Ground-state bootstrap of an anharmonic well in a magnetic field

A spinless particle of unit mass and charge moves in ℝ², with ħ = 1, in a uniform field B = 3 across the plane. H = ½(p − A)² + V, with A = ½B(−y, x) and
  V = 0.5(x² − 2)² + 0.25x + 0.5y² + 2x²y².
Bound the ground energy E₀ on both sides.

Bounds, including those on V and trial energies, are rounded outwards (lower ones down, upper ones up). Widths, growth factors and percentages come from the printed numbers, and keep two significant digits.

Expanded,
  H = 0.5p_x² + 0.5p_y² − 1.5xp_y + 1.5yp_x + 0.5x⁴ + 2x²y² − 0.875x² + 1.625y² + 0.25x + 2.
Means are averaged over the symmetry y → −y with complex conjugation. The equations of motion are
  i[H, x] = p_x + 1.5y
  i[H, y] = p_y − 1.5x
  i[H, p_x] = 1.5p_y − 2x³ − 4xy² + 1.75x − 0.25
  i[H, p_y] = −1.5p_x − 4x²y − 3.25y
and stationarity gives
  O = y: ⟨p_y⟩ − 1.5⟨x⟩ = 0
  O = p_x: 1.5⟨p_y⟩ − 2⟨x³⟩ − 4⟨xy²⟩ + 1.75⟨x⟩ − 0.25 = 0
  O = xy: ⟨xp_y⟩ + ⟨yp_x⟩ − 1.5⟨x²⟩ + 1.5⟨y²⟩ = 0
  O = xp_x: ⟨p_x²⟩ + 1.5⟨xp_y⟩ + 1.5⟨yp_x⟩ − 2⟨x⁴⟩ − 4⟨x²y²⟩ + 1.75⟨x²⟩ − 0.25⟨x⟩ = 0
  O = yp_y: ⟨p_y²⟩ − 1.5⟨xp_y⟩ − 1.5⟨yp_x⟩ − 4⟨x²y²⟩ − 3.25⟨y²⟩ = 0
No operator lowers the ground energy, so ⟨O†[H, O]⟩ ≥ 0:
  O = x − iy: −⟨xp_y⟩ + ⟨yp_x⟩ + 1.5⟨x²⟩ + 1.5⟨y²⟩ + 1 ≥ 0
  O = p_x + ip_y: −1.5⟨p_x²⟩ − 1.5⟨p_y²⟩ + 2⟨x³p_y⟩ − 4⟨x²yp_x⟩ + 4⟨xy²p_y⟩ − 1.75⟨xp_y⟩ − 3.25⟨yp_x⟩ + 0.25⟨p_y⟩ + 5⟨x²⟩ + 2⟨y²⟩ + 0.75 ≥ 0
  O = p_x − ip_y: 1.5⟨p_x²⟩ + 1.5⟨p_y²⟩ − 2⟨x³p_y⟩ + 4⟨x²yp_x⟩ − 4⟨xy²p_y⟩ + 1.75⟨xp_y⟩ + 3.25⟨yp_x⟩ − 0.25⟨p_y⟩ + 5⟨x²⟩ + 2⟨y²⟩ + 0.75 ≥ 0
  O = p_x − ix: −⟨p_x²⟩ + 1.5⟨xp_y⟩ − 1.5⟨yp_x⟩ − 2⟨x⁴⟩ − 4⟨x²y²⟩ + 4.75⟨x²⟩ + 2⟨y²⟩ − 0.25⟨x⟩ − 0.375 ≥ 0
  O = p_y − iy: −⟨p_y²⟩ + 1.5⟨xp_y⟩ − 1.5⟨yp_x⟩ − 4⟨x²y²⟩ + 2⟨x²⟩ − 3.25⟨y²⟩ + 2.125 ≥ 0
Products of x and p are Weyl-ordered.

The lowest Landau level and V ≥ −0.358, which a sum of squares proves, give E₀ ≥ 1.142. With mixed moments, H equals 1.5 + v†Gv, where the positive pivots of G's Gaussian elimination show that it is a sum of squares:
  v = (p_y, ip_x, ixy, x², iy, x, 1), G = [0.5, −0.4658, 0.0379, 0, −0.8724, −0.75, 0; −0.4658, 0.5, 0, −0.1056, 0.75, 0.7096, 0.2125; 0.0379, 0, 2, −0.0616, 0, −0.0513, 0.1239; 0, −0.1056, −0.0616, 0.5, 0.104, 0, −1.003; −0.8724, 0.75, 0, 0.104, 1.625, 1.298, −0.209; −0.75, 0.7096, −0.0513, 0, 1.298, 1.131, 0.00045; 0, 0.2125, 0.1239, −1.003, −0.209, 0.00045, 2.082], pivots ≈ 0.50, 0.066, 2.0, 0.33, 0.038, 0.0033, 0.070
So E₀ ≥ 1.5.

By themselves, squares O†O with O above weight 2 add nothing, since their leading terms can't cancel. They count in the rows that impose both ⟨O†O⟩ ≥ 0 and ⟨O†[H, O]⟩ ≥ 0. The weights are 1 for x and y and 2 for each momentum. The table has the least and greatest ⟨H⟩ that the constraints allow, for all O up to a weight, from exactly checked semidefinite duals. The width between them is relative to E₀ − min V ≈ 3.06.

constraints | free moments | lower | upper | width | seconds
squares only | 16 | 1.58 | none | — | 0.04
both, weight 2 | 13 | 1.58 | 3.55 | 0.64 | 0.05
both, weight 3 | 27 | 2.683 | 3.27 | 0.19 | 0.1
both, weight 4 | 43 | 2.70557 | 2.83 | 0.041 | 0.7
both, weight 5 | 70 | 2.7057340 | 2.70640 | 2.2×10⁻⁴ | 4
both, weight 6 | 99 | 2.70573520 | 2.70573565 | 1.5×10⁻⁷ | 21

A trial state with 46 oscillator states a mode gives E₀ ≤ 2.70573522. With constraints left out at weight 5, each bound's distance from the opposite end of the best interval, [2.70573520, 2.70573522], grows by the factor in brackets:

restriction | lower | upper
momenta appear in no product | 2.607 (×81000) | 3.42 (×1100)
no product of two momenta | 2.705647 (×72) | 3.06 (×530)
no O above weight 2 mixes variables | 2.6977 (×6600) | 3.21 (×760)
⟨O†[H, O]⟩ ≥ 0 only to weight 4, stationarity kept | 2.70557 (×140) | 2.83 (×190)
⟨O†O⟩ only to weight 4 | 2.705718 (×14) | 2.7143 (×13)

With ⟨H⟩ at most the trial state's energy, the constraints bound other means, beside uncertified values.

mean of | certified at weight 5 | an optimum with squares only
L = xp_y − yp_x | [1.77257, 1.77268] | 2.32
x² + y² | [1.56346, 1.56352] | 2.17
x | [−1.08229, −1.08220] | −0.029
x² − y² | [1.22167, 1.22171] | 1.83
(x² + y²)² | [3.43432, 3.43446] | not fixed

The trial states (x + iy)ᵐ exp(−(x² + y²)/4v) have energies
  m = 0: 0.25/v + 2 + 0.75v + 3.5v² ≤ 3.374 at v = 0.3
  m = 1: 0.5/v + 0.5 + 1.5v + 10.5v² ≤ 3.523 at v = 0.27
At B = 0, weight 5 and a trial state put the ground energy in [2.167905, 2.167927], so the diamagnetic shift is in [0.5378082, 0.5378303]. Keeping the zero-field state adds B²⟨x² + y²⟩/8 ≈ 1.531, which is 180% above the shift's upper bound. In other fields, at weight 5:

B | E₀ | ⟨xp_y − yp_x⟩
1.5 | [2.33442, 2.33476] | [0.6668, 0.6678]
4.5 | [3.181, 3.215] | [2.996, 3.039]
6 | [3.72, 4.31] | [3.64, 4.40]